Young-diagram inequalities for an SU(4) strip with two sites, one triangle and one square per cell

For each n ∈ ℤ, the sites aₙ and bₙ have four states (colours), P swaps two sites, and

H = Σₙ [P(aₙ, bₙ) + P(bₙ, aₙ₊₂) + P(aₙ, aₙ₊₁) + P(bₙ, bₙ₊₂)].

Bound the ground-state energy per cell, e, in exact rationals.

Bounds are rounded outwards (lower ones down, upper ones up), but values after ≈ are rounded to the nearest. The gap and percentages come from the printed bounds.

Averaged over n, let x = ⟨P(aₙ, bₙ) + P(bₙ, aₙ₊₂)⟩/2, y = ⟨P(aₙ, aₙ₊₁)⟩ and z = ⟨P(bₙ, bₙ₊₂)⟩, so that e = 2x + y + z. A block here is two groups of sites, with one coupling inside each and one between them. The sum P(A) of all swaps in a group equals Σ(column − row) over the boxes of its Young diagram, which has at most four rows and is written by row lengths. The swaps across are P(A; B) = P(A ∪ B) − P(A) − P(B), and α⊗β → γ gives the diagrams of A, B and A ∪ B. A block's lowest level, averaged over its images under the lattice's symmetries, is a linear inequality on the means, and a linear program combines these.

Single bonds give x ≥ −1, y ≥ −1 and z ≥ −1, so e ≥ −2 − 1 − 1 = −4. Such blocks of three or four gain nothing in x, y and z alone.

Blocks of five sites:
- P(b₁, a₂, b₃, a₄; a₃) is least for [211]⊗[1] → [2111], at −5 + 2 = −3, so x + y ≥ −3/2 (the last optimum had −2).
- P(b₁, a₃, a₅, b₅; b₃) is least for [211]⊗[1] → [2111], at −5 + 2 = −3, so x + z ≥ −3/2 (was −2).
Then e = (x + y) + (x + z) ≥ −3/2 − 3/2 = −3. An optimal point is x = −1/2, y = −1, z = −1. Such blocks of six gain nothing in x, y and z alone.

Bring in the uncoupled p = ⟨P(aₙ, bₙ₊₁) + P(bₙ, aₙ₊₃)⟩/2 and q = ⟨P(aₙ, bₙ₊₂) + P(bₙ, aₙ₊₄)⟩/2, which must cancel in the end:
- P(b₁, a₃, a₅, b₅; b₃, a₄) is least for [211]⊗[2] → [2211], at −5 + 2 − 1 = −4, tied with [22]⊗[11] → [2211], [22]⊗[2] → [222] and [31]⊗[11] → [3111], so x + y + z + p ≥ −2.
- 2P(a₁, b₂; a₂) − P(a₁, b₂) is least for [11]⊗[1] → [111], at 2(−3 + 1) − (−1) = −3, tied with [2]⊗[1] → [21], so 2x + 2y − p ≥ −3.
- P(b₁, b₃, a₄, b₅; a₃, a₅) is least for [211]⊗[2] → [2211], at −5 + 2 − 1 = −4, tied with [22]⊗[11] → [2211], [22]⊗[2] → [222] and [31]⊗[11] → [3111], so 2x + y + q ≥ −2.
- 2P(a₁, b₃; b₁) − P(a₁, b₃) is least for [11]⊗[1] → [111], at 2(−3 + 1) − (−1) = −3, tied with [2]⊗[1] → [21], so 2x + 2z − q ≥ −3.
Then e = (1/4)(x + y + z + p) + (1/4)(2x + 2y − p) + (1/4)(2x + y + q) + (1/4)(x + z) + (1/4)(2x + 2z − q) ≥ −1/2 − 3/4 − 1/2 − 3/8 − 3/4 = −23/8 = −2.875. An optimal point is x = −5/8, y = −3/4, z = −7/8, p = 1/4, q = 0.

Bring in the uncoupled r = ⟨P(bₙ, aₙ₊₁)⟩ and t = ⟨P(aₙ, aₙ₊₂)⟩, which must cancel in the end:
- 4P(b₁, a₂, b₃, a₄; a₃) − P(b₁, a₂, b₃, a₄) is least for [211]⊗[1] → [2111], at 4(−5 + 2) − (−2) = −10, tied with [31]⊗[1] → [311] and [4]⊗[1] → [41], so 8x + 8y − z − 2p − 2r − t ≥ −10.
- 3P(b₁, a₄, b₅; a₃, b₃, a₅) + 2P(a₃, b₃, a₅) is least for [21]⊗[21] → [2211], at 3(−5 − 0 − 0) + 2×0 = −15, tied with [3]⊗[111] → [3111], so 10x + 6y + 6z + 6q + 3r + 2t ≥ −15.
- P(b₁, a₃, a₄, a₅, b₅; b₃) is least for [221]⊗[1] → [2211], at −5 + 2 = −3, tied with [311]⊗[1] → [3111], so 2x + 2z + r ≥ −3.
Then e = (2/15)(x + y + z + p) + (1/15)(8x + 8y − z − 2p − 2r − t) + (1/30)(10x + 6y + 6z + 6q + 3r + 2t) + (2/15)(2x + y + q) + (1/3)(2x + 2z − q) + (1/30)(2x + 2z + r) ≥ −4/15 − 2/3 − 1/2 − 4/15 − 1 − 1/10 = −14/5 = −2.8. An optimal point is x = −31/40, y = −3/5, z = −13/20, p = 1/40, q = 3/20, r = −3/20, t = −1/10.

All two-group blocks of up to six among nine consecutive sites (ordered a₁, b₁, a₂, …), with 13 unknowns, give e ≥ −368/135 ≈ −2.7259 from 9 inequalities, a separate certificate that is not printed. The uncoupled p, q, r and t were picked with hindsight, by trying subsets of the means in this program's certificate.

From above, take products of antisymmetrized blocks. A swap is −1 inside one, and between blocks its mean is the chance of equal colours. Periods of 1, 2, 3 and 4 cells were searched.
- Single sites, repeated every three cells: give colour 1 to a₁, b₃, colour 2 to b₁, a₂ and colour 3 to b₂, a₃. Then x = 0, y = 0 and z = 0, so e ≤ 0.
- Pairs, repeated every four cells: antisymmetrize a₁b₁ in colours {1, 2}, a₂b₂ in colours {3, 4}, a₃b₃ in colours {3, 4} and a₄b₄ in colours {1, 2}. Then x = (−4×1 + 4×0)/8 = −1/2, y = (2×0 + 2×1/2)/4 = 1/4 and z = 0, so e ≤ −3/4 = −0.75.
- Up to four sites, repeated every four cells: antisymmetrize b₁a₂a₃b₃ in a singlet and b₂a₄b₄a₅ in a singlet. Then x = (4×1/4 − 4×1)/8 = −3/8, y = (2×1/4 − 2×1)/4 = −3/8 and z = (−2×1 + 2×1/4)/4 = −3/8, so e ≤ −3/2 = −1.5.

Numerically, weighted clusters of 8 sites certify e ≥ −2.953 (1 s), and a matrix-product state of bond dimension 32 certifies e ≤ −1.898 (19 s). The gap between the rational bounds −368/135 (from all two-group blocks) and −3/2 is 1.23, about 42% of the best upper bound's depth below the infinite-temperature energy of 1.

The matrix-product state has x = −0.624, y = −0.347, z = −0.303, p = −0.0003, q = 0.279, r = −0.183 and t = 0.282 (uncertified).

With coupling J on the z bonds, e = 2x + y + Jz. Keep to coupled pairs. Other blocks then matter too:
- 2P(b₁, b₃; a₃) − P(b₁, b₃) is least for [11]⊗[1] → [111], at 2(−3 + 1) − (−1) = −3, tied with [2]⊗[1] → [21], so 4x − z ≥ −3.

J | optimal x, y, z | e ≥
0 to 1 | −9/10, −3/5, −3/5 | −12/5 − (3/5)J
1 to 4 | −1/2, −1, −1 | −2 − J